An organic radical with 8 nuclei, in a field

An electron spin 1/2 has H = 100 Sᶻ + Σ A S·I (model values, MHz) with 3 × ²H (I = 1, A = 12), 2 × ¹H (I = 1/2, A = −4), 2 × ¹H (I = 1/2, A = −6) and 1 × ¹⁴N (I = 1, A = −50). Bound the lowest energy E at M = Sᶻ + Σ Iᶻ = −7/2, −1/2 and 9/2.

Bounds are rounded outwards (lower ones down, upper ones up), and the pieces' minima and the coefficients in Hψ/ψ are rounded down. Gains and percentages come from the printed bounds.

A star of bonds has no sign problem, so by Perron–Frobenius each group's total spin K is maximal in the lowest state, K = (3, 1, 1, 1). Give each a piece A S·K + βSᶻ − μm, with m = Sᶻ + Kᶻ. These sum to H − μM if Σβ = 100 + 3μ, and then E ≥ μM + the sum of their minima. Their lower Breit–Rabi levels are −A/4 − μm − ½√(A²(K+½)² + 2Aβm + β²), or AK/2 ± β/2 − μm in the stretched states m = ±(K+½). With μ = 0, β = (100, 0, 0, 0) gives E ≥ −69.641 − 2.000 − 3.000 − 25.000 = −99.641 at every M.

Barta's bound is E ≥ min Hψ/ψ for any ψ > 0, with the off-diagonal elements made negative. View a group as 2K qubits with n up, and take ψ = Π zⁿ. To the diagonal energy, flip-flops add −Σ|A|z(2K − n)/2 with the electron up, and −Σ|A|n/(2z) with it down.

M = −7/2. The basis state Sᶻ = −1/2, Kᶻ = (0, −1, −1, −1) gives E ≤ −(100 + 4×1 + 6×1 + 50×1)/2 = −80. With μ = −6 the minima are:
  A = 12, β = 116.7, at m = −1/2: −3 − 3 − ½√(42² − 1400.4 + 116.7²) ≥ −65.124
  A = −4, β = −9, at m = −3/2 (stretched): −2 + 4.5 − 9 ≥ −6.500
  A = −6, β = −10, at m = −3/2 (stretched): −3 + 5 − 9 ≥ −7.000
  A = −50, β = −15.7, at m = −1/2: 12.5 − 3 − ½√(75² − 785 + 15.7²) ≥ −26.160
So E ≥ −65.124 − 6.500 − 7.000 − 26.160 + 21 = −83.784. With z = (2.68, 0.195, 0.267, 0.912), Hψ/ψ is at least:
  electron up, Σn = 2: −82.462 + 22.08n₁ − 1.61n₂ − 2.199n₃ − 2.2n₄, least at (0, 0, 0, 2): −86.862
  electron down, Σn = 3: −62 − 8.239n₁ − 8.257n₂ − 8.236n₃ − 2.413n₄, least at (1, 2, 0, 0): −86.753
So E ≥ −86.862 by Barta. Diagonalizing 27 states certifies [−83.7576, −83.7575], with ⟨Kᶻ⟩ ≈ (−0.08, −1.00, −0.99, −0.96).

M = −1/2. The basis state Sᶻ = −1/2, Kᶻ = (3, −1, −1, −1) gives E ≤ −(100 + 12×3 + 4×1 + 6×1 + 50×1)/2 = −98. With μ = −4.8 the minima are:
  A = 12, β = 114.56, at m = 5/2: −3 + 12 − ½√(42² + 6873.6 + 114.56²) ≥ −64.760
  A = −4, β = −7.62, at m = −3/2 (stretched): −2 + 3.81 − 7.2 ≥ −5.390
  A = −6, β = −8.49, at m = −3/2 (stretched): −3 + 4.245 − 7.2 ≥ −5.955
  A = −50, β = −12.85, at m = −3/2 (stretched): −25 + 6.425 − 7.2 ≥ −25.775
So E ≥ −64.760 − 5.390 − 5.955 − 25.775 + 2.4 = −99.48. With z = (3.1, 0.2, 0.47, 0.94), Hψ/ψ is at least:
  electron up, Σn = 5: −100.22 + 24.6n₁ − 1.6n₂ − 1.59n₃ − 1.5n₄, least at (0, 2, 2, 1): −108.1
  electron down, Σn = 6: −62 − 7.936n₁ − 8n₂ − 3.383n₃ − 1.596n₄, least at (4, 2, 0, 0): −109.744
So E ≥ −109.744 by Barta. Diagonalizing 53 states certifies [−99.47805, −99.47804], with ⟨Kᶻ⟩ ≈ (2.97, −1.00, −1.00, −0.99).

M = 9/2. The basis state Sᶻ = −1/2, Kᶻ = (3, 1, 1, 0) gives E ≤ −(100 + 12×3 − 4×1 − 6×1)/2 = −63. With μ = 20 the minima are:
  A = 12, β = 14.8, at m = 5/2: −3 − 50 − ½√(42² + 888 + 14.8²) ≥ −79.792
  A = −4, β = 23.6, at m = 3/2 (stretched): −2 + 11.8 − 30 ≥ −20.200
  A = −6, β = 25.2, at m = 3/2 (stretched): −3 + 12.6 − 30 ≥ −20.400
  A = −50, β = 96.4, at m = −1/2: 12.5 + 10 − ½√(75² + 4820 + 96.4²) ≥ −47.746
So E ≥ −79.792 − 20.200 − 20.400 − 47.746 + 90 = −78.138. With z = (8.446, 29.34, 19.89, 3.267), Hψ/ψ is at least:
  electron up, Σn = 10: −642.106 + 56.676n₁ + 56.68n₂ + 56.67n₃ + 56.675n₄, least at (6, 0, 2, 2): −75.36
  electron down, Σn = 11: −62 − 6.711n₁ + 1.931n₂ + 2.849n₃ + 17.347n₄, least at (6, 2, 2, 1): −75.359
So E ≥ −75.36 by Barta. Diagonalizing 14 states certifies [−73.2611, −73.2610], with ⟨Kᶻ⟩ ≈ (2.96, 1.00, 1.00, −0.02).

Each bound's distance from the upper end of E's enclosure, relative to that end's gain below the basis state. The last two bounds optimize a log ψ that is quadratic in the n's:
M | gain | pieces | Barta | quadratic, lower | quadratic, upper
−7/2 | 3.7575 | 0.71% | 83% | −83.7577 (<0.01%) | −83.7575 (<0.01%)
−1/2 | 1.47804 | 0.13% | 695% | −99.47833 (0.020%) | −99.47797 (<0.01%)
9/2 | 10.261 | 48% | 20% | −73.2611 (<0.01%) | −73.2610 (<0.01%)